One- and two-photon Jaynes–Cummings model with a Stark term: lowest level of a sector

A doublet (σz = ±1, σ₊ = σ₋† = |↑⟩⟨↓|) couples to an untruncated oscillator a. In units of a's quantum,
H = a†a + 0.1σz − 0.25σz a†a + 0.2(a²σ₊ + a†²σ₋) + 0.8(aσ₊ + a†σ₋).
Enclose the lowest energy E among the states that H connects to |1,↓⟩ (one quantum).

Bounds are rounded outwards (lower ones down, upper ones up). Gaps, misses and percentage errors come from the printed numbers.

a²σ₊ annihilates |1,↓⟩, and aσ₊ and a†²σ₋ alternately generate |1,↓⟩, |0,↑⟩, |2,↓⟩, |1,↑⟩, |3,↓⟩, …. In this chain d(n) = ⟨n|H|n⟩ and β(n) = ⟨n−1|H|n⟩², counting sites from 0.
|j+1,↓⟩: d(2j) = (j+1) − 0.1 + 0.25(j+1) = 1.25j + 1.15, β(2j) = 0.04j(j+1).
|j,↑⟩: d(2j+1) = j + 0.1 − 0.25j = 0.75j + 0.1, β(2j+1) = 0.64(j+1).
Thus d = 1.15, 0.1, 2.4, 0.85, 3.65, 1.6, 4.9, 2.35, … and β = 0, 0.64, 0.08, 1.28, 0.24, 1.92, 0.48, 2.56, ….

For any weight q > 0, a link can lower the energy by at most qψ(n)² + (β/q)ψ(n−1)², by a completed square. So H ≥ diag R, with R(n) = d(n) − q(n) − β(n+1)/q(n+1) and q(0) = 0. The weights q(2j) = 0.4(j+1) and q(2j+1) = 0.4(j+1) give, for n ≥ 1,
R(2j) = 1.25j + 1.15 − 0.4(j+1) − 1.6 = 0.85j − 0.85,
R(2j+1) = 0.75j + 0.1 − 0.4(j+1) − 0.1(j+1) = 0.25j − 0.4.
So R = −0.45, −0.4, 0, −0.15, 0.85, … and E ≥ R(0) = −0.45.

Now keep sites 0 to 5 exact. For the tail, q(2j) = 0.5(j+1) and q(2j+1) = 0.5(j+1) give, for n ≥ 1,
R(2j) = 1.25j + 1.15 − 0.5(j+1) − 1.28 = 0.75j − 0.63,
R(2j+1) = 0.75j + 0.1 − 0.5(j+1) − 0.08(j+1) = 0.17j − 0.48.
Beyond site 5, R(n) ≥ R(7) = 0.03 ≥ x = −0.371, so there the pivots of H − x, eliminated inwards by p(n) = d(n) − x − β(n+1)/p(n+1), are at least q(n). From q(6) = 2, rounding down:
p(5): 1.971 − 0.48/2 → 1.731
p(4): 4.021 − 1.92/1.731 → 2.911
p(3): 1.221 − 0.24/2.911 → 1.138
p(2): 2.771 − 1.28/1.138 → 1.646
p(1): 0.471 − 0.08/1.646 → 0.422
p(0): 1.521 − 0.64/0.422 → 0.004
All are positive, so E ≥ −0.371. The state ψ = (26, −50, 9, −9, 1, −1) has Σψ² = 3340 and Σdψ² = 777.4 + 250 + 194.4 + 68.85 + 3.65 + 1.6 = 1295.9, and the links subtract 2(1300√0.64 + 450√0.08 + 81√1.28 + 9√0.24 + 1√1.92) ≥ 2529.4, so ⟨H⟩ ≤ (1295.9 − 2529.4)/3340 ≤ −0.369.

The coupling lowers the level by S = d(1) − E ≈ 0.470. Each row is a separate certificate, whose pivots keep more digits than the worked ones.
last site kept | lower (pivots) | upper (chain cut there) | gap/S | time
1 | −0.395 | −0.331 | 0.14 | 6 ms
2 | −0.374 | −0.354 | 0.043 | 4 ms
3 | −0.3717 | −0.3681 | 0.0077 | 6 ms
5 | −0.369770 | −0.369689 | 1.7e-4 | 6 ms
6 | −0.3697264 | −0.3697169 | 2.0e-5 | 4 ms
8 | −0.369723729 | −0.369723630 | 2.1e-7 | 4 ms

The bound −0.45 misses by 17% of S, of which 68% is ⟨R⟩ − R(0) and 32% the dropped squares. Uncertified, ⟨a†a⟩ ≈ 0.276 and ⟨σz⟩ ≈ 0.540.

Second-order perturbation theory about site 1 gives 0.1 − 0.64/1.05 − 0.08/2.3 ≈ −0.544, which is too low by 37% of S.

With the couplings scaled by λ, new round weights, and the miss and S taken from each row's upper bound:
λ | bound from the least R | E | its miss/S
0.25 | 0.05600 | [0.06103, 0.06104] | 13%
0.5 | −0.0760 | [−0.0437, −0.0436] | 23%
1.5 | −1.250 | [−0.795, −0.794] | 51%
2 | −4.00 | [−1.38, −1.37] | 179%
3 | −14.40 | [−4.12, −4.11] | 244%